The mixture A₄B₃C₂ in a three-dimensional trap, with Gaussian forces

Four bosons A of mass 2, three bosons B of mass 4 and two bosons C of mass 1 move in ℝ³, each with p²/2m + ½mx² (ħ = ω = 1). A pair at distance r has V = 0.5 exp(−r²) for AA, V = 2 exp(−r²) for AB, V = 0.5 exp(−r²) for AC, V = 0.5 exp(−r²) for BB, V = −exp(−r²) for BC and V = −exp(−r²) for CC. E is the ground-state energy.

Bounds, including those on the pairs' levels, are rounded outwards (lower ones down, upper ones up). The gap and percentages come from the printed numbers.

The total mass is 8 + 12 + 2 = 22. Post's identity makes H − 3/2 a sum of pair terms ½wp² + ½kr² + V, with k = mm′/22 and w = (m + m′)²/(22mm′). Bazley's projection certifies their levels.
pair | number | k | w | √(wk) | first order | level ≥
AA | 6 | 2/11 | 2/11 | 0.1818 | 0.2727 + 0.1768 | 0.4127
AB | 12 | 4/11 | 9/44 | 0.2727 | 0.4091 + 0.8639 | 0.9005
AC | 8 | 1/11 | 9/44 | 0.13636 | 0.2045 + 0.1265 | 0.2958
BB | 3 | 8/11 | 2/11 | 0.36364 | 0.5455 + 0.2722 | 0.7979
BC | 6 | 2/11 | 25/88 | 0.22727 | 0.3409 − 0.2963 | −0.0639
CC | 1 | 1/22 | 2/11 | 0.09091 | 0.1364 − 0.1925 | −0.2613
So E ≥ 1.5 + 6 × 0.4127 + 12 × 0.9005 + 8 × 0.2958 + 3 × 0.7979 − 6 × 0.0639 − 0.2613 = 18.8976.

The internal kinetic energy of A₄, B₃ and C₂ can be reshared, since any normalized mix of pᵢ − P/N, pⱼ − P′/N′ and two species' relative momentum is conjugate to r, with P and P′ their total momenta. A share s from N bosons of total mass M gives like pairs w = 4s/M, and n unlike pairs √w = Σ√(s(N − 1)²/Mn) + √((M + M′)²/22MM′n). A gives 0.395 (was 4/11) to AA, 0.511 (was 6/11) to AB and 0.094 (was 1/11) to AC; B gives 0.208 (was 4/11) to AB, 0.39 (was 6/11) to BB and 0.402 (was 1/11) to BC; C gives 0.067 (was 4/11) to AC, 0.703 (was 6/11) to BC and 0.23 (was 1/11) to CC (0.90 s to optimize).
pair | w, rounded down | √(wk) | first order | level ≥
AA | 0.395 × 1/2 ≥ 0.19750 | 0.189497 | 0.2842 + 0.1713 | 0.4208
AB | [√(0.511 × 3/32) + √(0.208 × 1/36) + √(25/1584)]² ≥ 0.17683 | 0.2536 | 0.3804 + 0.9044 | 0.8814
AC | [√(0.094 × 9/64) + √(0.067 × 1/16) + √(25/704)]² ≥ 0.13551 | 0.1110 | 0.1665 + 0.1511 | 0.2685
BB | 0.39 × 1/3 ≥ 0.13000 | 0.30748 | 0.4612 + 0.2946 | 0.7338
BC | [√(0.402 × 1/18) + √(0.703 × 1/12) + √(49/792)]² ≥ 0.40987 | 0.2730 | 0.4095 − 0.2528 | 0.0703
CC | 0.23 × 2 ≥ 0.46000 | 0.1446 | 0.2169 − 0.1170 | 0.0044
Now E ≥ 1.5 + 6 × 0.4208 + 12 × 0.8814 + 8 × 0.2685 + 3 × 0.7338 + 6 × 0.0703 + 0.0044 = 19.3772.

From above take exp(−½Σar²), with a = 0.17 for AA, 0.093 for AB, 0.037 for AC, 0.68 for BB, 0.37 for BC and 0.14 for CC. A pair has ⟨r²⟩ = (3/2)R and ⟨exp(−r²)⟩ = (1 + R)^(−3/2), where R is its resistance in a network of conductances a. Modes within A have stiffness 4 × 0.17 + 3 × 0.093 + 2 × 0.037 = 1.033, within B have stiffness 4 × 0.093 + 3 × 0.68 + 2 × 0.37 = 3.152 and within C have stiffness 4 × 0.037 + 3 × 0.37 + 2 × 0.14 = 1.538. Energies are rounded up.
pair | R | (3/4)a(1/m + 1/m′) | (3/4)kR | ⟨V⟩ | all such pairs
AA | 2/1.033 ≈ 1.9361 | 0.1275 | 0.2641 | 0.0994 | 2.9460
AB | (3/4)/1.033 + (2/3)/3.152 + 1/1.3772 ≈ 1.6637 | 0.0524 | 0.4538 | 0.4601 | 11.5956
AC | (3/4)/1.033 + (1/2)/1.538 + 1/1.039 ≈ 2.014 | 0.0417 | 0.1374 | 0.0956 | 2.1976
BB | 2/3.152 ≈ 0.63452 | 0.2550 | 0.3462 | 0.2393 | 2.5215
BC | (2/3)/3.152 + (1/2)/1.538 + 1/2.454 ≈ 0.9441 | 0.3469 | 0.1288 | −0.3689 | 0.6408
CC | 2/1.538 ≈ 1.300 | 0.2100 | 0.0444 | −0.2866 | −0.0322
With the centre of mass, E ≤ 21.3693.

So 19.3772 ≤ E ≤ 21.3693. The gap 1.9921 is 20% of the trial state's Σ|⟨V⟩| = 10.1, and resharing closed 19% of Post's. Gaussians of the unrounded widths overshoot the reshared levels by totals of 0.1152 for AA, 1.3466 for AB, 0.1197 for AC, 0.0161 for BB, 0.0912 for BC and 0.0187 for CC, leaving 0.2846 for the trial state's extra kinetic energy and rounding. Repulsion wins, as E is above the free 13.5.

Changing only AB gives:
V for AB | A's share to AB | Post | reshared | upper
−2 exp(−r²) | 0.95 | −1.041 | 1.002 | 2.208
exp(−r²) | 0.468 | 16.894 | 17.389 | 18.217
4 exp(−r²) | 0.593 | 20.911 | 21.370 | 25.959